Bounds from concavity in the depleted Kondo model on the tetramerized chain at n = 1

Spin-½ electrons move on an infinite one-dimensional lattice with sites A, B, C and D in each cell. Each site i of kind A or C also has a localized spin ½, labelled i′. Each cell's bonds, with the far end's cell offset in brackets, are of four types:
  α (in tetramers): A–B, with t = 1
  β (in tetramers): B–C, with t = 1
  γ (in tetramers): C–D, with t = 1
  δ (between tetramers): D–A(1), with t = 0.3
Each site has two bonds.

  H = −Σ_bonds t T_ij + Σ_sites J_K S_i·S_i′,

with T_ij = Σ_σ (c†_iσ c_jσ + h.c.) and S_i the spin at i. Here J_K = 4 on A and C; J_K = 0 on B and D. There is n = 1 electron per site, and e is the ground-state energy per site. Let x = 4 be the value of J_K where it is not zero. What do energy bounds at other values of x prove about w = ⟨∂H/∂x⟩ per site, in any ground state at x = 4?

Bounds on e and w are rounded outwards (lower ones down, upper ones up). Gaps come from the printed numbers.

Here w = 0.25⟨S_i·S_i′ on A⟩ + 0.25⟨S_i·S_i′ on C⟩, averaged over equivalent terms. The ground state at x = 4 is a trial state at any other x, so e(x) ≤ e(4) + (x − 4)w. A lower bound at a larger x therefore limits w from below, and one at a smaller x from above.

Lower bounds come from Anderson's argument. In a symmetry-averaged state equivalent terms have equal means, so one cell of H has the same mean as any cluster operator h with the same total coefficient for each type of term. That mean is at least the lowest level of h over all particle numbers, or the sum of these if several clusters share h. The coefficients are optimized on the sites A0 B0 C0 (I) and C0 D0 A1 (II), and then on A0 B0 C0 D0 A1, in 0.2 s a point. Sites are named by position, so B1 is site B of cell 1. Upper bounds are from matrix-product states of bond dimension up to 56. The gap between the two is given relative to the energy that the upper bound gains over uncorrelated sites, filled at random so as to minimize just the on-site terms.

At x = 4, with sites numbered from 1 as listed, the coefficients on three sites round to
  h on I = −T_12 − T_23 + 3.26 S_1·S_1′ + 1.97 S_3·S_3′.
  h on II = −T_12 − 0.3 T_23 + 0.74 S_3·S_3′ + 2.03 S_1·S_1′.
With 0, 1, 2, … electrons the lowest levels are about 0.00, −2.86, −4.78, −5.083, −4.78, −2.86, 0.00 on I; 0.00, −2.03, −2.73, −2.965, −2.73, −2.03, 0.00 on II. The proved minima give e ≥ [−5.0828 − 2.9651]/4 ≥ −2.012.

At x = 8, the coefficients on three sites round to
  h on I = −T_12 − T_23 + 6.22 S_1·S_1′ + 3.98 S_3·S_3′.
  h on II = −T_12 − 0.3 T_23 + 1.78 S_3·S_3′ + 4.02 S_1·S_1′.
The levels are about 0.00, −4.88, −8.15, −8.235, −8.15, −4.88, 0.00 on I; 0.00, −3.32, −4.71, −4.782, −4.71, −3.32, 0.00 on II. The proved minima give e ≥ [−8.2353 − 4.7822]/4 ≥ −3.255.

The table's other lower bounds, including all those on 5 sites, come from separate certificates that are not shown. Unless stated otherwise, what follows uses the better lower bound in each row.
x | lower bound, 3 sites | lower bound, 5 sites | upper bound | uncorrelated sites | gap
0 | −1.230 | −1.148 | – | – | –
1 | −1.364 | −1.209 | – | – | –
2 | −1.545 | −1.356 | −1.295 | −0.750 | 11%
3 | −1.762 | −1.571 | – | – | –
4 | −2.012 | −1.839 | −1.788 | −1.500 | 18%
6 | −2.597 | −2.470 | – | – | –
8 | −3.255 | −3.162 | −3.134 | −3.000 | 21%
12 | −4.665 | −4.605 | – | – | –
16 | −6.122 | −6.078 | – | – | –

The chords from x = 4 are:
  to 0: w ≤ (−1.788 + 1.148)/4 ≤ −0.160
  to 1: w ≤ (−1.788 + 1.209)/3 ≤ −0.193
  to 2: w ≤ (−1.788 + 1.356)/2 ≤ −0.216
  to 3: w ≤ (−1.788 + 1.571) ≤ −0.217
  to 6: w ≥ (−2.470 + 1.788)/2 ≥ −0.341
  to 8: w ≥ (−3.162 + 1.788)/4 ≥ −0.344
  to 12: w ≥ (−4.605 + 1.788)/8 ≥ −0.353
  to 16: w ≥ (−6.078 + 1.788)/12 ≥ −0.358
So −0.341 ≤ w ≤ −0.217, from x = 6 and 3. The trial state has −0.297 (uncertified). With three sites the range is −0.360 to −0.141.

At x = 2 the best chords go to 4 and 1: w ≥ (−1.839 + 1.295)/2 ≥ −0.272 and w ≤ (−1.295 + 1.209) ≤ −0.086, against −0.179 in the trial state.
At x = 8 the best chords go to 12 and 6: w ≥ (−4.605 + 3.134)/4 ≥ −0.368 and w ≤ (−3.134 + 2.470)/2 ≤ −0.332, against −0.357 in the trial state.
Thus w falls by at least 0.06 from x = 2 to 8. Concavity also fills in the table: e(5) is at least the average of −1.839 and −2.470, so at least −2.155, and at most −1.788 + 1 × (−0.217) ≤ −2.005.